Casimir bounds for a Heisenberg magnet on a sawtooth ring of three triangles

Site i has spin sᵢ and spin vector Sᵢ (ħ = 1). Enclose the lowest eigenvalue E₀ of
  H = S₁·S₂ + 2S₁·S₃ + S₁·S₅ + 2S₁·S₆ + S₂·S₃ + 2S₃·S₄ + S₃·S₅ + 2S₄·S₅ + 2S₅·S₆, with all spins 1/2

Giving each term its own lowest eigenvalue, E₀ ≥ −21/2. Larger blocks can do better, and the addition of angular momenta solves some of them.

If the spins of two groups of sites add up to p ≥ q, the scalar product of their spin vectors is at least −q(p + 1). Allowing stars (a site with some of its neighbours), write H as the sum of the left sides in
  S₁·(S₂ + S₃ + S₅ + S₆) ≥ −(1/2)·3 = −3/2
  S₃·(S₁ + S₂ + S₄ + S₅) ≥ −3/2
  S₄·(S₃ + S₅) ≥ −(1/2)·2 = −1
  S₅·(S₄ + S₆) ≥ −1
  S₆·(S₁ + S₅) ≥ −1
The shared terms add up: 1 + 1 = 2 for S₁·S₃, S₁·S₆, S₃·S₄, S₄·S₅, S₅·S₆. So E₀ ≥ −6.

Over all pairs of a group with total spin S, Σ Sᵢ·Sⱼ = [S(S+1) − Σ sᵢ(sᵢ+1)]/2. Allowing fully connected groups, write H as the sum of the left sides in
  (1/2)S₁·(S₃ + S₆) ≥ −(1/2)·(1/2)·2 = −1/2
  (1/2)S₃·(S₁ + S₄) ≥ −1/2
  (1/2)S₄·(S₃ + S₅) ≥ −1/2
  (1/2)S₅·(S₄ + S₆) ≥ −1/2
  (1/2)S₆·(S₁ + S₅) ≥ −1/2
  S₁·S₂ + S₁·S₃ + S₂·S₃ ≥ (3/4 − 3·(3/4))/2 = −3/4
  S₁·S₅ + S₁·S₆ + S₅·S₆ ≥ −3/4
  S₃·S₄ + S₃·S₅ + S₄·S₅ ≥ −3/4
Here 1/2 + 1/2 + 1 = 2 for S₁·S₃, S₁·S₆, S₃·S₄, S₄·S₅, S₅·S₆. So E₀ ≥ −19/4 = −4.75. Allowing bipartite blocks (two groups with every bond between them) gains nothing.

For an upper bound, take 2a + 2b − c, where a = (1,2)(3,4)(5,6), b = (1,6)(2,3)(4,5), c = (1,6)(2,5)(3,4) are products of singlets (↑↓ − ↓↑)/√2. Between two of them, Sᵢ·Sⱼ is −3/4 or 3/4 times the overlap if their bonds link i to j in an odd or even number of steps, and otherwise 0. So
  ⟨a|H|a⟩ = (3/4)(−1 − 2 − 2) = −15/4
  ⟨a|b⟩ = 1/4, ⟨a|H|b⟩ = (3/16)(−1 + 2 + 1 − 2 − 1 − 2 + 1 − 2 − 2) = −9/8
  ⟨a|c⟩ = −1/2, ⟨a|H|c⟩ = (−3/8)(−1 + 1 − 2 − 2 − 2) = 9/4
  ⟨b|H|b⟩ = (3/4)(−2 − 1 − 2) = −15/4
  ⟨b|c⟩ = −1/2, ⟨b|H|c⟩ = (−3/8)(−2 − 1 − 2 + 1 − 2) = 9/4
  ⟨c|H|c⟩ = (3/4)(−2 − 2) = −3
and ⟨H⟩ = [4·(−15/4) + 8·(−9/8) − 4·(9/4) + 4·(−15/4) − 4·(9/4) − 3]/[4 + 8·(1/4) − 4·(−1/2) + 4 − 4·(−1/2) + 1] = −4.

Hence −4.75 ≤ E₀ ≤ −4, a gap of 19% of the trial energy's depth below the spectrum's mean (at 0). Numerically (uncertified) E₀ ≈ −4.0141, so the lower bound has 98% of the slack.